A ring of 20 squares around 1/3 of a flux quantum

· A B C D E ·
· F G H I J K
L M ○ ○ N O ·
P Q R S T · ·

A flux f = 1/3 threads the hole ○, and the lettered unit squares are field-free, with Neumann walls. Bound the lowest eigenvalue λ₁ of the continuum magnetic Laplacian.

Bounds, including those on the difference between two levels, are rounded outwards (lower ones down, upper ones up). Gaps and that difference come from the printed bounds.

For an upper bound, let ψ have constant modulus, and let its phase change only across the strips from the hole to the outside: R and S of length 1; BG, CH, LM and NO of length 2. They add like resistors, to Σ1/length = 4, so λ₁ ≤ (2π/3)²/(20×4) ≤ 0.0549.

From below, split ψ into its means on the squares and a remainder, which costs at least π². That gives 1/λ₁ ≤ 1/a + 1/π², where a is the lowest level of the squares' graph Laplacian, with the phase 2π/3 on QR. Less 0.0247, that matrix has these Gaussian pivots:

square | neighbours | diagonal | pivot
A | B F | 1.9753 | 1.975
B | A C G | 2.9753 | 2.469
C | B D H | 2.9753 | 2.570
D | C E I | 2.9753 | 2.586
E | D J | 1.9753 | 1.589
F | A G M | 2.9753 | 2.346
G | B F H | 2.9753 | 1.835
H | C G I | 2.9753 | 1.676
I | D H J N | 3.9753 | 2.551
J | E I K O | 3.9753 | 2.628
K | J | 0.9753 | 0.595
L | M P | 1.9753 | 1.975
M | F L Q | 2.9753 | 1.716
N | I O T | 2.9753 | 2.385
O | J N | 1.9753 | 0.580
P | L Q | 1.9753 | 1.308
Q | M P R | 2.9753 | 1.015
R | Q S | 1.9753 | 0.990
S | R T | 1.9753 | 0.966
T | N S | 1.9753 | 0.00062

All 20 are positive, so a > 0.0247 and λ₁ ≥ 0.0246. On Crouzeix–Raviart triangles of diameter h:

h | edges | Liu's bound | linear Ritz | gap/Ritz | time
1 | 134 | 0.0271 | 0.0337 | 20% | 10 ms
1/2 | 508 | 0.0288 | 0.0315 | 8.6% | 20 ms
1/4 | 1976 | 0.0295 | 0.0307 | 3.9% | 40 ms
1/8 | 7792 | 0.02987 | 0.03029 | 1.4% | 0.2 s

Given Liu's bound on a higher level, Lehmann–Goerisch with quartic elements encloses two.

f | graph bound | given | λ₁ | λ₂ | strips' bound
1/10 | 0.00237 | λ₃ ≥ 0.407 | 0.002893 to 0.002894 | 0.2071 to 0.2073 | π²/2000 ≤ 0.00494
1/5 | 0.00936 | λ₃ ≥ 0.438 | 0.01139 to 0.01140 | 0.1804 to 0.1805 | π²/500 ≤ 0.0198
3/10 | 0.0203 | λ₃ ≥ 0.474 | 0.02480 to 0.02482 | 0.1492 to 0.1493 | 9π²/2000 ≤ 0.0445
1/3 | 0.0246 | λ₃ ≥ 0.486 | 0.03007 to 0.03008 | 0.1392 to 0.1393 | π²/180 ≤ 0.0549
2/5 | 0.0333 | λ₃ ≥ 0.506 | 0.04081 to 0.04082 | 0.1212 to 0.1213 | π²/125 ≤ 0.0790
9/20 | 0.0387 | λ₃ ≥ 0.517 | 0.04747 to 0.04748 | 0.1113 to 0.1114 | 81π²/8000 ≤ 0.1000
1/2 | 0.0410 | λ₃ ≥ 0.521 | 0.05025 to 0.05026 | 0.1075 to 0.1076 | π²/80 ≤ 0.124

At f = 1/2 they avoid crossing by 0.0572 to 0.0574, and the lower quartic state has these probabilities, in percent and uncertified:

  · 6.2 6.7 7.3 7.7 8.0   ·
  · 5.0 6.2 6.9 7.0 7.5 8.0
2.5 2.7   ○   ○ 5.1 6.3   ·
2.0 1.3 0.2 0.7 2.7   ·   ·